Kambe's coupling scheme for a Heisenberg magnet on a triangle with a tail

Site i has spin sᵢ and spin vector Sᵢ (ħ = 1). Find the lowest eigenvalue E₀, and the fields h at which the magnetization jumps when −hΣᵢ Sᵢᶻ is added, for
  (a) H = −2S₁·S₂ + 3S₁·S₄ + 3S₂·S₄ + 3S₃·S₄, with all spins 3/2
  (b) H = 3S₁·S₂ + 2S₁·S₄ + 2S₂·S₄ + 2S₃·S₄, with all spins 3/2
  (c) H = 5S₁·S₂ + S₁·S₄ + S₂·S₄ + S₃·S₄, with spin 1 on sites 1 and 2; 2 on site 3; 3/2 on site 4

(a) Let A = S₁ + S₂, B = A + S₃, S = B + S₄. Then
  H = −2S₁·S₂ + 3B·S₄ = −A² − (3/2)B² + (3/2)S² + 15/8.
These squares commute, a group of spin p has the square p(p + 1), and only the triangle rule ties their spins. For each spin of each group, keep the least sum of the terms within it, with the spins of its two parts that reach it:
  For A, spin 0 gives 0; 1 gives −2; 2 gives −6; 3 gives −12
  For B, spin 1/2 from (2, 3/2) gives −6 − 9/8 = −57/8; 3/2 from (3, 3/2) gives −12 − 45/8 = −141/8; 5/2 from (3, 3/2) gives −12 − 105/8 = −201/8; 7/2 from (3, 3/2) gives −12 − 189/8 = −285/8; 9/2 from (3, 3/2) gives −12 − 297/8 = −393/8
  For S, spin 0 from (3/2, 3/2) gives −141/8; 1 from (5/2, 3/2) gives −201/8 + 3 = −177/8; 2 from (7/2, 3/2) gives −285/8 + 9 = −213/8; 3 from (9/2, 3/2) gives −393/8 + 18 = −249/8; 4 from (9/2, 3/2) gives −393/8 + 30 = −153/8; 5 from (9/2, 3/2) gives −393/8 + 45 = −33/8; 6 from (9/2, 3/2) gives −393/8 + 63 = 111/8

So E₀ = −249/8 + 15/8 = −117/4, at total spin 3. Minimizing each square separately would give −189/4, 62% too low. The slopes of the lower convex hull of the last line are the fields: the magnetization jumps to 4 at h = 12, to 5 at h = 15 and to 6 at h = 18.

(b) With the same groups,
  H = 3S₁·S₂ + 2B·S₄ = (3/2)A² − B² + S² − 15.
The least partial sums are
  For A, spin 0 gives 0; 1 gives 3; 2 gives 9; 3 gives 18
  For B, spin 1/2 from (1, 3/2) gives 3 − 3/4 = 9/4; 3/2 from (0, 3/2) gives −15/4; 5/2 from (1, 3/2) gives 3 − 35/4 = −23/4; 7/2 from (2, 3/2) gives 9 − 63/4 = −27/4; 9/2 from (3, 3/2) gives 18 − 99/4 = −27/4
  For S, spin 0 from (3/2, 3/2) gives −15/4; 1 from (5/2, 3/2) gives −23/4 + 2 = −15/4; 2 from (7/2, 3/2) gives −27/4 + 6 = −3/4; 3 from (7/2, 3/2) gives −27/4 + 12 = 21/4; 4 from (7/2, 3/2) gives −27/4 + 20 = 53/4; 5 from (7/2, 3/2) gives −27/4 + 30 = 93/4; 6 from (9/2, 3/2) gives −27/4 + 42 = 141/4

So E₀ = −15/4 − 15 = −75/4, at total spin 0 or 1. Minimizing each square separately would give −159/4, 112% too low. The magnetization jumps to 2 at h = 3, to 3 at h = 6, to 4 at h = 8, to 5 at h = 10 and to 6 at h = 12.

(c) With the same groups,
  H = 5S₁·S₂ + B·S₄ = (5/2)A² − (1/2)B² + (1/2)S² − 95/8.
The least partial sums are
  For A, spin 0 gives 0; 1 gives 5; 2 gives 15
  For B, spin 0 from (2, 2) gives 15; 1 from (1, 2) gives 5 − 1 = 4; 2 from (0, 2) gives −3; 3 from (1, 2) gives 5 − 6 = −1; 4 from (2, 2) gives 15 − 10 = 5
  For S, spin 1/2 from (2, 3/2) gives −3 + 3/8 = −21/8; 3/2 from (2, 3/2) gives −3 + 15/8 = −9/8; 5/2 from (2, 3/2) gives −3 + 35/8 = 11/8; 7/2 from (2, 3/2) gives −3 + 63/8 = 39/8; 9/2 from (3, 3/2) gives −1 + 99/8 = 91/8; 11/2 from (4, 3/2) gives 5 + 143/8 = 183/8

So E₀ = −21/8 − 95/8 = −29/2, at total spin 1/2. Minimizing each square separately would give −43/2, 48% too low. The magnetization jumps to 3/2 at h = 3/2, to 5/2 at h = 5/2, to 7/2 at h = 7/2, to 9/2 at h = 13/2 and to 11/2 at h = 23/2.